A two-electron CdTe quantum dot in a magnetic field

Two electrons move in a continuous plane with ħω₀ = 5 meV of parabolic confinement and a perpendicular field of 0.8 T. CdTe is modelled by one band with m* = 0.096, dielectric constant 10.2 and |g*| = 1.6, taking 1 hartree = 27211.4 meV and μ_B = 0.057884 meV/T as exact. Is the ground state a singlet or a triplet?

Bounds on ε, on energies and on the fields at which levels change order are rounded outwards (lower ones down, upper ones up). Percentages come from the printed bounds.

In meV, ½ħω_c = 0.057884 × 0.8/0.096 = 0.4823667, ħω = √(5² + 0.4823667²) = 5.023214, and the effective hartree is 27211.4 × 0.096/10.2² = 25.10856. So the relative motion is p² + r²/4 + λ/r with λ = √(25.10856/5.023214) = 2.235734. If λ/r raises its lowest level of angular momentum m by ε, the energy is 5.023214(2 + m + ε) − 0.4823667m, less 1.6 × 0.057884 × 0.8 = 0.0740915 for the triplets of odd m. Only m ≥ 0 can win.

In the free state, Bazley gives ε ≥ min(λ/⟨r⟩, 2), and first order ε ≤ λ⟨r⟩/(2m + 1). The tangent 1/r ≥ 3/2a − r²/2a³ leaves an oscillator.
m | ⟨r⟩ | Bazley | a | tangent | first order
0 | √(π/2) | 1.783 | 1.9 | 1.7651 + 1(√0.3481 − 1), so 1.355 | 2.803
1 | (3/2)√(π/2) | 1.189 | 2.3 | 1.4581 + 2(√0.6325 − 1), so 1.048 | 1.402
2 | (15/8)√(π/2) | 0.951 | 2.6 | 1.2898 + 3(√0.7456 − 1), so 0.880 | 1.051

Now let f be that state times n powers of r. Rayleigh–Ritz gives upper bounds, and the inner projection λ/r ≥ λ|g⟩⟨g|r|g⟩⁻¹⟨g|, on the functions g = (free Hamiltonian − energy)f, gives lower ones.
m | at λ = 0 | simple bounds | n = 8
0 | 10.046 | [19.002, 24.127] | [19.43805, 19.43806]
1 | 14.513 | [20.485, 21.556] | [20.86290, 20.86291]
2 | 19.128 | [23.905, 24.408] | [24.15061, 24.15062]
The tangent at a = 3 puts m = 3 above 27.471 even with the Zeeman term, and rises by about 4.1 for each further m. So the ground state is the m = 0 singlet, with the m = 1 triplet 1.42484 to 1.42486 meV higher. Of the listed m, the simple bounds would leave m = 0 and 1 open.

The first five m have these energies at other fields, where a higher m may lie lower.
B (T) | ħω | λ | m = 0 | m = 1 | m = 2 | m = 3 | m = 4
0 | √(25 + 0²) = 5.000 | 2.241 | [19.364, 19.365] | [21.333, 21.334] | [25.010, 25.011] | [29.257, 29.258] | [33.760, 33.761]
0.2 | √(25 + 0.1206²) = 5.001 | 2.241 | [19.368, 19.369] | [21.199, 21.200] | [24.775, 24.776] | [28.884, 28.885] | [33.287, 33.288]
0.4 | √(25 + 0.2412²) = 5.006 | 2.240 | [19.382, 19.383] | [21.076, 21.077] | [24.554, 24.555] | [28.528, 28.529] | [32.832, 32.833]
1.2 | √(25 + 0.7236²) = 5.052 | 2.229 | [19.529, 19.530] | [20.691, 20.692] | [23.798, 23.799] | [27.258, 27.259] | [31.198, 31.199]
1.6 | √(25 + 0.9647²) = 5.092 | 2.221 | [19.657, 19.658] | [20.560, 20.561] | [23.497, 23.498] | [26.716, 26.717] | [30.490, 30.491]
2.4 | √(25 + 1.447²) = 5.205 | 2.196 | [20.014, 20.015] | [20.420, 20.421] | [23.043, 23.044] | [25.808, 25.809] | [29.281, 29.282]

These selected pairs of levels provably change order:
m | n | between (T) | width/upper end | time
0 and 1 | 2 | 2.90 and 3.17 | 8.5% | 0.30 s
0 and 1 | 3 | 3.07879 and 3.07936 | 0.019% | 0.25 s
0 and 1 | 4 | 3.07897 and 3.07899 | 0.00065% | 0.24 s
1 and 3 | 8 | 12.70131 and 12.70132 | 7.9×10⁻⁵% | 0.25 s